Weighted cluster bounds for the spinless model with two repulsions on the simple cubic lattice at n = 1/2

Spinless fermions move on an infinite three-dimensional lattice. The bond vectors, in the lattice basis, are of two types:
  α: (1,0,0), (0,1,0), (0,0,1), with t = 1, V = 1
  β (farther pairs): (1,1,0), (1,0,1), (1,0,−1), (1,−1,0), (0,1,1), (0,1,−1), with t = 0, V = 0.5
Each site has 18 bonds.

  H = Σ_bonds [−t T_ij + V q_i q_j],

with T_ij = c†_i c_j + h.c. and q_i = n_i − ½. There are n = 1/2 fermions per site, and e is the ground-state energy per site. How well do clusters of 2 to 14 sites bound e from below?

Bounds are rounded outwards (lower ones down, upper ones up). Unless stated otherwise, gaps and percentages come from the printed numbers.

Single bonds. First write H as a sum of two-site operators h.
  α, 3 per cell: h = −T_12 + q_1 q_2. With N = 0 to 2 fermions the lowest levels are 0.25, −1.25 and 0.25.
  β, 6 per cell: h = 0.5 q_1 q_2. The levels are 0.125, −0.125 and 0.125.
The minima add, so e ≥ 3 × (−1.25) + 6 × (−0.125) = −4.5000.

Upper bounds come from trial states. Uncorrelated sites, filled at random, have energy 0. A Hartree–Fock state with about equal densities on all sites gives e ≤ −1.0850. Separate rods holding 1/2 of the bonds, in matrix-product states of bond dimension 50, give e ≤ −0.9138. A gap is the distance from a lower bound to −1.0850, relative to the energy 1.0850 gained over the uncorrelated sites.

Anderson's clusters. Averaging a ground state over the lattice's symmetries keeps its energy and gives equivalent terms equal means. So if a cluster operator h has the same total coefficient, for each type of term, as one cell of H, then e = ⟨h⟩, which is at least the lowest level λ of h over all sectors of particle number. Particle–hole symmetry makes a chemical potential unnecessary. A cluster's means refer to the lowest state of h, or to a mixture if there are several. The table gives the lower bound on e when each total is shared equally, and when the shares are optimized. Sites are named by position, so 100 is the site at (1,0,0).
row | sites | shape | bonds | largest sector | equal weights | optimized | gap | seconds
(a) | 000 001 010 | triangle | 2α 1β | 3 | −2.5293 | −2.5293 | 133% | <0.1
(b) | 000 001 010 011 | complete graph | 4α 2β | 6 | −1.9212 | −1.9212 | 77% | <0.1
(c) | 000 001 010 011 100 | seven triangles | 5α 4β | 10 | −1.9583 | −1.7857 | 65% | <0.1
(d) | 000 001 010 011 100 101 | twelve triangles | 7α 6β | 20 | −1.9245 | −1.7608 | 62% | <0.1
(e) | 000 001 002 011 101 111 | ten triangles | 6α 6β | 20 | −1.9572 | −1.7486 | 61% | 0.1
(f) | 000 001 010 011 100 101 110 | 20 triangles | 9α 9β | 35 | −1.7657 | −1.6931 | 56% | <0.1
(g) | 000 001 010 011 100 101 110 111 | 32 triangles | 12α 12β | 70 | −1.6931 | −1.6931 | 56% | <0.1
(h) | 000 001 002 010 011 100 101 110 111 | 35 triangles | 13α 14β | 126 | −1.6630 | −1.6284 | 50% | 0.4
(i) | 010 011 012 021 101 110 111 112 121 | 25 triangles | 11α 13β | 126 | −1.8490 | −1.5395 | 42% | 0.6
(j) | 000 001 002 010 011 012 100 101 110 111 | 40 triangles | 15α 16β | 252 | −1.6568 | −1.5484 | 43% | 0.8
(k) | 010 011 100 101 110 111 120 121 210 211 | 32 triangles | 13α 16β | 252 | −1.8840 | −1.5268 | 41% | 0.3
(l) | 000 001 002 010 011 012 100 101 102 110 111 112 | 60 triangles | 20α 22β | 924 | −1.5060 | −1.4510 | 34% | 0.7
(m) | 000 001 002 010 011 012 021 101 110 111 112 121 | 48 triangles | 17α 22β | 924 | −1.6931 | −1.4942 | 38% | 4
(n) | 001 002 010 011 012 020 021 101 102 110 111 112 120 121 | 72 triangles | 23α 28β | 3432 | −1.5778 | −1.4737 | 36% | 4
(o) | 011 012 021 101 102 110 111 112 120 121 122 211 212 221 | 63 triangles | 20α 29β | 3432 | −1.6873 | −1.3890 | 28% | 8
With equal weights (c), (d), (e), (i), (k), (m), (n) and (o) each lose to some smaller cluster. Optimized, (l) with 12 sites beats every equal-weight row. At equal size, optimized (e) beats (d), (i) beats (h), (k) beats (j) and (o) beats (n) despite having fewer bonds.

Number the sites as listed, from 1. Row (c) has bonds α 12 13 15 24 34, β 14 23 25 35. Its optimized weights round to
  h = −1.49(T_12 + T_13)/2 − 0.03 T_15 − 1.48(T_24 + T_34)/2 + 1.53(q_1 q_2 + q_1 q_3)/2 + 1.06 q_1 q_5 + 0.41(q_2 q_4 + q_3 q_4)/2 + 0.92 q_1 q_4 + 0.94 q_2 q_3 + 1.14(q_2 q_5 + q_3 q_5)/2.
With 0, 1, 2, … fermions the lowest levels are about 1.50, −1.31, −1.786, −1.786, −1.31, 1.50. The proved minimum gives e ≥ −1.7864. A separate certificate, not shown, has less rounded coefficients, and its own minimum over all particle numbers gives −1.7857.

Row (d) has bonds α 12 13 15 24 26 34 56, β 14 16 23 25 35 46. Its optimized weights round to
  h = −0.76 T_12 − 1.53(T_13 + T_15 + T_24 + T_26)/4 − 0.71(T_34 + T_56)/2 + 0.93 q_1 q_2 + 1.88(q_1 q_3 + q_1 q_5 + q_2 q_4 + q_2 q_6)/4 + 0.19(q_3 q_4 + q_5 q_6)/2 + 2.79(q_1 q_4 + q_1 q_6 + q_2 q_3 + q_2 q_5)/4 + 0.21(q_3 q_5 + q_4 q_6)/2.
The levels are about 1.50, −1.08, −1.62, −1.765, −1.62, −1.08, 1.50. The proved minimum gives e ≥ −1.7655. A separate certificate with less rounded coefficients gives −1.7608.

Row (e) has bonds α 12 23 24 25 46 56, β 14 15 26 34 35 45. Its optimized weights round to
  h = −1.03(T_12 + T_23)/2 − 1.5(T_24 + T_25)/2 − 0.47(T_46 + T_56)/2 + 0.88(q_1 q_2 + q_2 q_3)/2 + 1.5(q_2 q_4 + q_2 q_5)/2 + 0.62(q_4 q_6 + q_5 q_6)/2 + 0.26(q_1 q_4 + q_1 q_5 + q_3 q_4 + q_3 q_5)/4 + 1.74 q_2 q_6 + q_4 q_5.
The levels are about 1.50, −1.41, −1.749, −1.749, −1.749, −1.41, 1.50. The proved minimum gives e ≥ −1.7494. A separate certificate with less rounded coefficients gives −1.7486.

Row (i) has bonds α 12 16 23 24 27 38 49 57 67 78 79, β 14 17 25 26 28 29 34 37 47 56 58 69 89. In its certificate, h is the sum over rows of the coefficient times the average of the operators.
operators | equal share | mean at equal shares (uncertified) | optimized coefficient, rounded
T_ij on α bonds, total −3:
  T_12, T_23 | 2/11 | 0.54 | −0.1
  T_16, T_38 | 2/11 | 0.73 | −0.03
  T_24 | 1/11 | 0.51 | −0.05
  T_27 | 1/11 | 0.01 | −0.5
  T_49 | 1/11 | 0.74 | −0.03
  T_57 | 1/11 | 0.66 | −0.59
  T_67, T_78 | 2/11 | 0.43 | −1.13
  T_79 | 1/11 | 0.43 | −0.57
q_i q_j on α bonds, total 3:
  q_1 q_2, q_2 q_3 | 2/11 | −0.08 | 0.21
  q_1 q_6, q_3 q_8 | 2/11 | −0.14 | 0.18
  q_2 q_4 | 1/11 | −0.06 | 0.14
  q_2 q_7 | 1/11 | 0.01 | 1.12
  q_4 q_9 | 1/11 | −0.14 | 0.06
  q_5 q_7 | 1/11 | −0.12 | 0.11
  q_6 q_7, q_7 q_8 | 2/11 | −0.04 | 0.8
  q_7 q_9 | 1/11 | −0.05 | 0.38
q_i q_j on β bonds, total 3:
  q_1 q_4, q_3 q_4 | 2/13 | −0.02 | 0.16
  q_1 q_7, q_3 q_7 | 2/13 | −0.01 | 1.38
  q_2 q_5 | 1/13 | −0.02 | 0.05
  q_2 q_6, q_2 q_8 | 2/13 | 0.004 | 0.29
  q_2 q_9 | 1/13 | −0.01 | 0.13
  q_4 q_7 | 1/13 | −0.003 | 0.8
  q_5 q_6, q_5 q_8 | 2/13 | −0.02 | 0.11
  q_6 q_9, q_8 q_9 | 2/13 | −0.03 | 0.08
The levels are about 1.50, −1.42, −1.539, −1.540, −1.540, −1.540, −1.540, −1.539, −1.42, 1.50. The proved minimum gives e ≥ −1.5397. A separate certificate with less rounded coefficients gives −1.5395. Equal weights let ⟨T_49⟩ exceed ⟨T_27⟩ by 0.73, and the optimum brings both to about 0.44.

Reweighting (i) gains 0.3095, or 41% of its gap at equal weights. By the unrounded bounds of separate runs, reweighting only T_ij gives 67% of that gain and only q_i q_j gives 58%.

The gap 0.4545 of (i) splits among the terms of H by the difference of their uncertified means:
term | coefficient per site | mean in the bound | in the best trial state | part of the gap
T_ij on α bonds | −3 | 0.4382 | 0.3338 | 0.313
q_i q_j on α bonds | 3 | −0.0544 | −0.0279 | 0.080
q_i q_j on β bonds | 3 | −0.0206 | 0.0000 | 0.062

Result: −1.3890 ≤ e ≤ −1.0850, a gap of 28%. The lower bound comes from row (o), by a separate certificate that is not shown.